A ground-state bootstrap for the XYZ chain in a field

Each site n ∈ ℤ has a spin ½, with Pauli matrices Xₙ, Yₙ, Zₙ, and

H = Σₙ [XₙXₙ₊₁ + 0.5 YₙYₙ₊₁ + 0.25 ZₙZₙ₊₁ − 0.75 Zₙ].

Without a trial state, bound ⟨YₙYₙ₊₁⟩ and the energy per site, e, in every translation-invariant ground state.

Bounds are rounded outwards (lower ones down, upper ones up). Widths and percentages come from the printed bounds.

A ground state is stationary and no local operator A can lower its energy, so ⟨[H, A]⟩ = 0 and ⟨A†[H, A]⟩ ≥ 0. Here

[H, Xₙ] = 2i(−0.75Yₙ − 0.5Yₙ₋₁Zₙ + 0.25Zₙ₋₁Yₙ + 0.25YₙZₙ₊₁ − 0.5ZₙYₙ₊₁),
[H, Yₙ] = 2i(0.75Xₙ + Xₙ₋₁Zₙ − 0.25Zₙ₋₁Xₙ − 0.25XₙZₙ₊₁ + ZₙXₙ₊₁),
[H, Zₙ] = 2i(−Xₙ₋₁Yₙ + 0.5Yₙ₋₁Xₙ + 0.5XₙYₙ₊₁ − YₙXₙ₊₁).

A semidefinite program over locally translation-invariant density matrices on three spins gives only ⟨YₙYₙ₊₁⟩ ≥ −1. Each line adds one equation, or the real part of one inequality, rescaled and with its strings translated to the origin. It was picked for its gain and brevity, from up to 12 violated ones tried at that step. Its value at the previous optimum and the program's new bound follow. Any last steps that gained almost nothing are left out.
- A = Y₁ − 2Y₂ + 2iX₁Z₂: ⟨39Z₁ − 76X₁X₂ + 8Y₁Y₂ − 34Z₁Z₂ − 32X₁X₃ − 4Z₁Z₃⟩ ≥ 36 (was −8.00), and now ⟨YₙYₙ₊₁⟩ ≥ −0.912.
- A = X₁Y₂: ⟨2Z₁ + 3X₁X₂ − 3Y₁Y₂ − X₁X₂Z₃ + 4X₁Z₂X₃ − 2Y₁Z₂Y₃ + Z₁Y₂Y₃⟩ = 0 (was 2.30), and now ⟨YₙYₙ₊₁⟩ ≥ −0.895.
- A = X₂ + 2iY₂ + X₁Z₂: ⟨32Z₁ − 43X₁X₂ − 7Y₁Y₂ − 12Z₁Z₂ − 16X₁X₃ + X₁X₂Z₃ + 4X₁Z₂X₃ − 2Y₁Z₂Y₃ + Z₁Y₂Y₃⟩ ≥ 28 (was 27.25), and now ⟨YₙYₙ₊₁⟩ ≥ −0.888.

Starting afresh from ⟨YₙYₙ₊₁⟩ ≤ 1:
- A = X₁ + iZ₁Y₂: ⟨3Z₁ − 3X₁X₂ − 4Y₁Y₂ − 2Z₁Z₂ − 2Y₁Y₃⟩ ≥ 2 (was −6.00), and now ⟨YₙYₙ₊₁⟩ ≤ 0.342.
- A = 2X₁ − 2X₂ − Z₁X₂: ⟨11Z₁ − 2X₁X₂ − 38Y₁Y₂ − 22Z₁Z₂ − 8X₁Z₂X₃ − 2Y₁Y₂Z₃ + 4Y₁Z₂Y₃ − 2Z₁X₂X₃ − 8Z₁Y₂Y₃ − 4Z₁Z₂Z₃⟩ ≥ 0 (was −33.90), and now ⟨YₙYₙ₊₁⟩ ≤ 0.196.
- A = 3X₁ + iY₁: ⟨21Z₁ − 4X₁X₂ − 18Y₁Y₂ − 10Z₁Z₂⟩ ≥ 9 (was 4.11), and now ⟨YₙYₙ₊₁⟩ ≤ 0.107.
- A = X₁ − 2X₂ − iY₁Z₂: ⟨12Z₁ − 14Y₁Y₂ − 10Z₁Z₂ − 4Y₁Y₃ − Z₁Z₃⟩ ≥ 5 (was 3.00), and now ⟨YₙYₙ₊₁⟩ ≤ 0.100.

Starting afresh from e ≤ 1.216:
- A = 2Z₂ + 2iX₁Y₂ − Z₁Z₂: ⟨14Z₁ − 33X₁X₂ − 21Y₁Y₂ + 4Z₁Z₂ − 16X₁X₃ − 4X₁Z₂X₃ + Y₁Y₂Z₃ + 2Y₁Z₂Y₃ + 7Z₁X₂X₃ + 4Z₁Y₂Y₃⟩ ≥ 16 (was −63.25), and now e ≤ 0.218.
- A = 2X₁ + 2iY₁ − X₁Z₂: ⟨59Z₁ − 40X₁X₂ − 4Y₁Y₂ − 30Z₁Z₂ − 4Z₁Z₃ + 8Y₁Y₂Z₃ + 4Z₁Z₂Z₃⟩ ≥ 28 (was −35.54), and now e ≤ −0.239.
- A = X₁ − iY₁Z₂ + iZ₁Y₂: ⟨15Z₁ − 10X₁X₂ − 14Y₁Y₂ − 10Z₁Z₂ + 16X₁X₃ − 4Y₁Y₃ − 2Z₁Z₃⟩ ≥ 6 (was −13.83), and now e ≤ −0.394.

The state may be averaged over complex conjugation and over the Pauli strings that commute with H, which settles many equations. With the remaining ones that fit the window (for single strings A within it), and the inequalities of all A on k adjacent spins, the bounds are as follows. Widths are those of e, relative to the estimate |e| ≈ 1.21877 from the trial state below.

spins | k | equations | ⟨YₙYₙ₊₁⟩ | e | width / |e| | time
3 | 2 | 2 | −0.818 to −0.064 | −1.369 to −0.710 | 54% | 0.1 s
4 | 3 | 10 | −0.630 to −0.209 | −1.266 to −0.898 | 30% | 0.4 s
5 | 3 | 44 | −0.561 to −0.259 | −1.266 to −0.961 | 25% | 0.6 s
6 | 3 | 184 | −0.530 to −0.268 | −1.2366 to −0.987 | 20% | 10 s

A matrix-product state of bond dimension 32 has ⟨YₙYₙ₊₁⟩ = −0.3268 and proves e ≤ −1.21877. On six spins:

conditions | ⟨YₙYₙ₊₁⟩
equations only | −0.737 to 0.742
equations, k = 1 | −0.737 to 0.119
equations, k = 2 | −0.596 to −0.099
equations, k = 3 | −0.530 to −0.268
e ≤ −1.21877 only | −0.529 to −0.230
equations, k = 3, e ≤ −1.21877 | −0.420 to −0.294

On six spins positivity alone gives e ≥ −1.2378, and commutators raise that to −1.2366, closing about 6% of its gap to −1.21877. Without a trial state, the best bounds are −0.530 ≤ ⟨YₙYₙ₊₁⟩ ≤ −0.268 and −1.2366 ≤ e ≤ −0.987. They come from the first table's row for six spins. The programs' certificates are not printed.